Six-state clock model on the star lattice, with J₁, J₂, J₃ and J₄

The infinite star lattice has sites (0,−5), (−5,0), (5,0), (3,1), (1,3), (0,5), repeated with periods (4,4) and (−4,8), with metric R² = x² + xy + y². Each site has an angle φ that is a multiple of 60°, and H = Σ 2J cos(φᵢ − φⱼ), counting each pair once, with couplings labelled by symmetry class.

class | R² | example | pairs per site
1 | 3 | (5,0) to (3,1) | 1
2 | 4 | (3,1) to (1,3) | 1/2
3 | 13 | (5,0) to (1,3) | 2
4 | 25 | (5,0) to (0,5) | 1

Bound the ground-state energy per site, E₀, for (J₁, J₂, J₃, J₄) = (3, 2, 1, −1), (4, −3, −1, 1), (2, 1, 2, 1) and (5, −1, 1, −1).

With spatial averages C = ⟨2cos(φᵢ − φⱼ)⟩, the energy per site is E = J₁C₁ + (1/2)J₂C₂ + 2J₃C₃ + J₄C₄. An inequality that holds in every state of a small cluster can be averaged over all the cluster's symmetry images. That makes it a linear constraint on these moments in any configuration, periodic or not. Below, a, b, c, … are the values on a cluster's sites, in order, and brackets give the classes of their pairs. Each step adds a constraint that the last optimum violates, and minimizes E again. The steps were picked from a wider search, with the final certificate known.

For (3, 2, 1, −1), E = 3C₁ + C₂ + 2C₃ − C₄. Term by term, E ≥ −14 at the moments (C₁, C₂, C₃, C₄) = (−2, −2, −2, 2).
On the equilateral triangle a (4,−1), b (5,0), c (3,1) [all pairs in class 1], with [ab] for 2cos(a − b), [ab] + [ac] + [bc] ≥ −3 in all 6³ states, so L₁ = 1 + C₁ ≥ 0. It was −1 at the last optimum; now linear programming gives E ≥ −11 at (−1, −2, −2, 2).
On the triangle a (4,−1), b (5,0), c (1,3) [ab in class 1; ac, bc in 3], 2[ab] + 3[ac] + 3[bc] ≥ −8 in all 6³ states, so L₂ = 4 + C₁ + 3C₃ ≥ 0. It was −3; now E ≥ −9 at (−1, −2, −1, 2).
On (5,0), (3,1), (1,3) [ab in 1; bc in 2; ac in 3], [ab] + [ac] + 2[bc] ≥ −4 in all 6³ states, so L₃ = 4 + C₁ + 2C₂ + C₃ ≥ 0. It was −2; now E ≥ −8 at (−1, −1, −1, 2).
On a (4,−1), b (5,0), c (3,1), d (1,3) [ab, ac, bc in 1; cd in 2; ad, bd in 3], 3[ab] + 5[ac] + 4[ad] + 5[bc] + 4[bd] + 6[cd] ≥ −18 in all 6⁴ states, so L₄ = 18 + 13C₁ + 6C₂ + 8C₃ ≥ 0. It was −9; now E ≥ −13/2 at (−1, 1/2, −1, 2).
On the sites of L₄, 2[ab] + 2[ac] + [ad] + 2[bc] + [bd] + [cd] ≥ −6 in all 6⁴ states, so L₅ = 6 + 6C₁ + C₂ + 2C₃ ≥ 0. It was −3/2; now E ≥ −406/65 at (−38/65, −14/65, −74/65, 2).
On (5,0), (3,1), (0,5) [ab in 1; bc in 3; ac in 4], −[ab] − 2[ac] + [bc] ≥ −4 in all 6³ states, so L₆ = 4 − C₁ + C₃ − 2C₄ ≥ 0. It was −36/65; now E ≥ −6 at (−2/3, −2/3, −2/3, 2).
The certificate is E + 6 = (1/9)L₄ + (1/3)L₅ + (4/9)L₆ + (1/9)(2 − C₄), in which no term is negative. From above, a search of periodic cells suggests φ = 240° where x + y ≡ 0, 3, 5 mod 8; otherwise φ = 60° (12-site cell). Per cell 2cos(φᵢ − φⱼ) sums to −8 over 12, −4 over 6, −16 over 24 and 24 over 12 pairs, which matches the optimum, so E₀ = −6.
Relative to the ordering energy (a uniformly random configuration’s energy minus this one’s), 6, the gap went 133%, 83%, 50%, 33%, 8.3%, 4.1%, 0, and dropping one constraint reopens it to 6.7% (L₄), 8.3% (L₅) or 4.1% (L₆). As C₃ = −2/3 − (1/27)L₄ + (2/9)L₅ + (23/27)L₆ − (46/27)(2 − C₄), any configuration within ε of E₀ has −2/3 − (46/3)ε ≤ C₃ ≤ −2/3 + (23/12)ε.

For (4, −3, −1, 1), E = 4C₁ − (3/2)C₂ − 2C₃ + C₄. With L₁ to L₆, E ≥ −13 at (−1, 2, 2, −2).
On the sites of L₃, [ab] − [ac] − 2[bc] ≥ −4 in all 6³ states, so L₇ = 4 + C₁ − 2C₂ − C₃ ≥ 0. It was −3; now E ≥ −43/4 at (−1, 1/2, 2, −2).
On the sites of L₂, 2[ab] − 3[ac] − 3[bc] ≥ −8 in all 6³ states, so L₈ = 4 + C₁ − 3C₃ ≥ 0. It was −3; now E ≥ −19/2 at (−1, 1, 1, −2).
On the sites of L₄, 2[ab] + 3[ac] − 2[ad] + 3[bc] − 2[bd] − 3[cd] ≥ −10 in all 6⁴ states, so L₉ = 10 + 8C₁ − 3C₂ − 4C₃ ≥ 0. It was −5; now E ≥ −7 at (−1, 2, −1, −2).
The certificate is E + 7 = (1/2)L₉ + (2 + C₄). Take φ = 300° where x − y ≡ 1, 2, 3 mod 8; otherwise φ = 120° (12-site cell). Per cell 2cos(φᵢ − φⱼ) sums to −8 over 12, 4 over 6, 16 over 24 and −24 over 12 pairs, and the moments are (−2/3, 2/3, 2/3, −2), so E₀ = −7.
Relative to the ordering energy, 7, the gap went 86%, 54%, 36%, 0, and dropping one constraint reopens it to 36% (L₉). The simpler choice of φ = 240° where 4x − y ≡ 1, 11 mod 12; φ = 120° for 5, 7; otherwise φ = 0° (6-site cell) has moments (−1, 2, −1, −1), so the certificate's nonzero term is 2 + C₄ = 1, and it lies 1 above the lower bound.

For (2, 1, 2, 1), E = 2C₁ + (1/2)C₂ + 4C₃ + C₄. With L₁ to L₉, E ≥ −199/25 at (2/25, −34/25, −34/25, −2).
On the sites of L₆, [ab] + 2[ac] + [bc] ≥ −4 in all 6³ states, so L₁₀ = 4 + C₁ + C₃ + 2C₄ ≥ 0. It was −32/25; now E ≥ −183/25 at (2/25, −34/25, −34/25, −34/25).
On a (5,0), b (3,1), c (1,3), d (0,5) [ab, cd in 1; bc in 2; ac, bd in 3; ad in 4], 3[ab] + 3[ac] + 2[ad] + 4[bc] + 3[bd] + 3[cd] ≥ −12 in all 6⁴ states, so L₁₁ = 6 + 3C₁ + 2C₂ + 3C₃ + C₄ ≥ 0. It was −48/25; now E ≥ −7 at (2, −2, −2, −2).
The certificate is E + 7 = L₂ + (1/4)L₁₀ + (1/4)L₁₁ + (1/4)(2 + C₄). Take φ = 180° where x − y ≡ 1 mod 3; otherwise φ = 0° (6-site cell). Per cell 2cos(φᵢ − φⱼ) sums to 12 over 6, −6 over 3, −24 over 12 and −12 over 6 pairs, which matches the optimum, so E₀ = −7.
Relative to the ordering energy, 7, the gap went 14%, 4.6%, 0, and dropping one constraint reopens it to 32% (L₂), 6.6% (L₁₀) or 4.6% (L₁₁). For general couplings the multipliers are (2J₃ − J₁)/2 on L₂, (6J₁ − 3J₂ − 4J₃)/4 on L₁₀, J₂/4 on L₁₁ and (5J₂ + 8J₃ + 4J₄ − 12J₁)/4 on (2 + C₄). Varying J₄ alone, the proof holds for J₄ ≥ 3/4.

For (5, −1, 1, −1), E = 5C₁ − (1/2)C₂ + 2C₃ − C₄. With L₁ to L₁₁, E ≥ −10 at (−1, 2, −1, 2).
The certificate is E + 10 = (13/3)L₁ + (2/3)L₂ + (1/2)(2 − C₂) + (2 − C₄). Take φ = 300° where x ≡ 0, 5, 7 mod 12; φ = 180° for 4, 9, 11; otherwise φ = 60° (18-site cell). Per cell 2cos(φᵢ − φⱼ) sums to −18 over 18, 18 over 9, −36 over 36 and 36 over 18 pairs, which matches the optimum, so E₀ = −10.
For general couplings the multipliers are (3J₁ − 2J₃)/3 on L₁, 2J₃/3 on L₂, −J₂/2 on (2 − C₂) and −J₄ on (2 − C₄). Varying J₂ alone, the proof holds for J₂ ≤ 0.

The searches whose results were kept took 0.2 s.